Thermal magnetization of the spin-½ anisotropic XY model in a field on the NbO net with two types of bond at T = 12

The infinite NbO net has sites A, B and C in each cell (x,y,z). With a bare letter meaning cell 0, the bonds of type 1 are the translates of A–B, A–B(−1,−1,0), A–C and A–C(−1,0,−1); those of type 2 are the translates of B–C(0,1,0) and B–C(0,0,−1). Each site has Pauli matrices X, Y, Z, and H is the sum of 2 XᵢXⱼ + YᵢYⱼ over bonds of type 1, −XᵢXⱼ − (1/2) YᵢYⱼ over bonds of type 2 and −3 Zᵢ over sites. Bound ⟨Z₁⟩, where spin 1 is on A, in any equilibrium state at temperature T = 12 that has all of H's symmetries.

Bounds are rounded outwards (lower ones down, upper ones up), unless marked "about". Gaps come from the printed numbers.

In equilibrium no local operator a can lower the free energy, which gives the energy–entropy balance ⟨a†[H,a]⟩/T ≥ ⟨a†a⟩ ln(⟨a†a⟩/⟨aa†⟩). The right side is convex, and so at least its tangent (1 + t)⟨a†a⟩ − c⟨aa†⟩ whenever c ≥ eᵗ.

Number the nearby sites 2 = B, 3 = B(−1,−1,0), 4 = C, 5 = C(−1,0,−1), 6 = A(1,1,0), 7 = C(0,1,0), 8 = C(0,0,−1). Then [H, X₁] = −2iZ₁Y₂ − 2iZ₁Y₃ − 2iZ₁Y₄ − 2iZ₁Y₅ − 6iY₁ and [H, Z₁] = −4iY₁X₂ + 2iX₁Y₂ − 4iY₁X₃ + 2iX₁Y₃ − 4iY₁X₄ + 2iX₁Y₄ − 4iY₁X₅ + 2iX₁Y₅, and so on. Symmetry, with complex conjugation, reduces the averages needed below to m₁ = ⟨Z₁⟩, m₂ = ⟨X₁X₂⟩, m₃ = ⟨Y₁Y₂⟩, m₄ = ⟨Z₁Z₂⟩, m₅ = ⟨Y₂Y₇⟩, m₆ = ⟨Y₁Y₆⟩, m₇ = ⟨Y₁Y₇⟩, m₈ = ⟨X₂X₇⟩, m₉ = ⟨X₁X₆⟩, m₁₀ = ⟨X₁X₇⟩, m₁₁ = ⟨Y₂Y₃⟩, m₁₂ = ⟨Y₂Y₄⟩, m₁₃ = ⟨X₂X₃⟩ and m₁₄ = ⟨X₂X₄⟩. Each inequality is scaled to whole numbers.

For a lower bound:
a = X₁ + iY₁ has ⟨a†a⟩ = 2 − 2m₁, ⟨aa†⟩ = 2 + 2m₁ and ⟨a†[H,a]⟩ = −12 + 12m₁ − 16m₂ − 8m₃, and with t = 0, c = 1 gives −3 + 15m₁ − 4m₂ − 2m₃ ≥ 0.
a = −iY₂ + X₁Z₂ + iY₁ − Z₁X₂ has ⟨a†a⟩ = 4 − 4m₂ − 4m₃ − 4m₄, ⟨aa†⟩ = 4 + 4m₂ − 4m₃ + 4m₄ and ⟨a†[H,a]⟩ = 16 − 48m₂ − 32m₃ − 16m₄ + 4m₅ + 4m₆ − 4m₇ + 8m₈ + 8m₉ − 8m₁₀ + 4m₁₁ + 8m₁₂ + 8m₁₃ + 16m₁₄, and with t = 1, c = 11/4 gives 13 + 45m₂ − 17m₃ + 53m₄ + m₅ + m₆ − m₇ + 2m₈ + 2m₉ − 2m₁₀ + m₁₁ + 2m₁₂ + 2m₁₃ + 4m₁₄ ≥ 0.
a = Z₂ − iX₁Y₂ + iY₁X₂ − Z₁ has ⟨a†a⟩ = 4 − 4m₂ − 4m₃ − 4m₄, ⟨aa†⟩ = 4 + 4m₂ + 4m₃ − 4m₄ and ⟨a†[H,a]⟩ = 24 − 56m₂ − 40m₃ − 24m₄ + 4m₅ + 4m₆ − 4m₇ + 8m₈ + 8m₉ − 8m₁₀ + 4m₁₁ + 8m₁₂ + 8m₁₃ + 16m₁₄, and with t = 3/2, c = 9/2 gives 30 + 70m₂ + 74m₃ − 30m₄ + m₅ + m₆ − m₇ + 2m₈ + 2m₉ − 2m₁₀ + m₁₁ + 2m₁₂ + 2m₁₃ + 4m₁₄ ≥ 0.
Added with weights 64, 1, 2, these make −119 + 960m₁ − 71m₂ + 3m₃ − 7m₄ + 3m₅ + 3m₆ − 3m₇ + 6m₈ + 6m₉ − 6m₁₀ + 3m₁₁ + 6m₁₂ + 6m₁₃ + 12m₁₄ ≥ 0. As no m exceeds 1 in size, m₁ ≥ −1/60, about −0.017.

For an upper bound:
a = X₁ − iY₁ has ⟨a†a⟩ = 2 + 2m₁, ⟨aa†⟩ = 2 − 2m₁ and ⟨a†[H,a]⟩ = 12 + 12m₁ − 16m₂ − 8m₃, and with t = 1, c = 11/4 gives 15 − 51m₁ − 8m₂ − 4m₃ ≥ 0.
a = −iY₂ + X₁Z₂ + iY₁ − Z₁X₂ has ⟨a†a⟩ = 4 − 4m₂ − 4m₃ − 4m₄, ⟨aa†⟩ = 4 + 4m₂ − 4m₃ + 4m₄ and ⟨a†[H,a]⟩ = 16 − 48m₂ − 32m₃ − 16m₄ + 4m₅ + 4m₆ − 4m₇ + 8m₈ + 8m₉ − 8m₁₀ + 4m₁₁ + 8m₁₂ + 8m₁₃ + 16m₁₄, and with t = 1, c = 11/4 gives 13 + 45m₂ − 17m₃ + 53m₄ + m₅ + m₆ − m₇ + 2m₈ + 2m₉ − 2m₁₀ + m₁₁ + 2m₁₂ + 2m₁₃ + 4m₁₄ ≥ 0.
a = Z₂ − iX₁Y₂ + iY₁X₂ − Z₁ has ⟨a†a⟩ = 4 − 4m₂ − 4m₃ − 4m₄, ⟨aa†⟩ = 4 + 4m₂ + 4m₃ − 4m₄ and ⟨a†[H,a]⟩ = 24 − 56m₂ − 40m₃ − 24m₄ + 4m₅ + 4m₆ − 4m₇ + 8m₈ + 8m₉ − 8m₁₀ + 4m₁₁ + 8m₁₂ + 8m₁₃ + 16m₁₄, and with t = 3/2, c = 9/2 gives 30 + 70m₂ + 74m₃ − 30m₄ + m₅ + m₆ − m₇ + 2m₈ + 2m₉ − 2m₁₀ + m₁₁ + 2m₁₂ + 2m₁₃ + 4m₁₄ ≥ 0.
Added with weights 30, 1, 2, these make 523 − 1530m₁ − 55m₂ + 11m₃ − 7m₄ + 3m₅ + 3m₆ − 3m₇ + 6m₈ + 6m₉ − 6m₁₀ + 3m₁₁ + 6m₁₂ + 6m₁₃ + 12m₁₄ ≥ 0. As no m exceeds 1 in size, m₁ ≤ 65/153, about 0.425.

Imposing this for every a on k connected sites, at 12 equally spaced t up to ±1.1, with stationarity and positive density matrices on k + 1 sites, is a semidefinite program. Gaps are relative to the last interval's midpoint, 0.231.
k | shapes of k sites | unknown averages | m₁ ≥ | m₁ ≤ | gap | time
1 | 2 | 8 | −0.153 | 0.463 | 267% | 0.2 s
2 | 2 | 50 | 0.141 | 0.310 | 73% | 0.4 s
3 | 5 | 350 | 0.173 | 0.288 | 50% | 13 s

At k = 3, the range is [−1.000, 1.000] without the balance inequalities, [0.172, 0.550] with only the negative t, [0.151, 0.288] with only the positive t, and [0.168, 0.292] with four t up to ±0.9. Leaving out stationarity gives [0.165, 0.294]. At other temperatures, with the t spaced to suit, it is [0.058, 0.067] at T = 48, [0.107, 0.139] at T = 24, [0.195, 0.538] at T = 6 and [0.115, 0.806] at T = 3.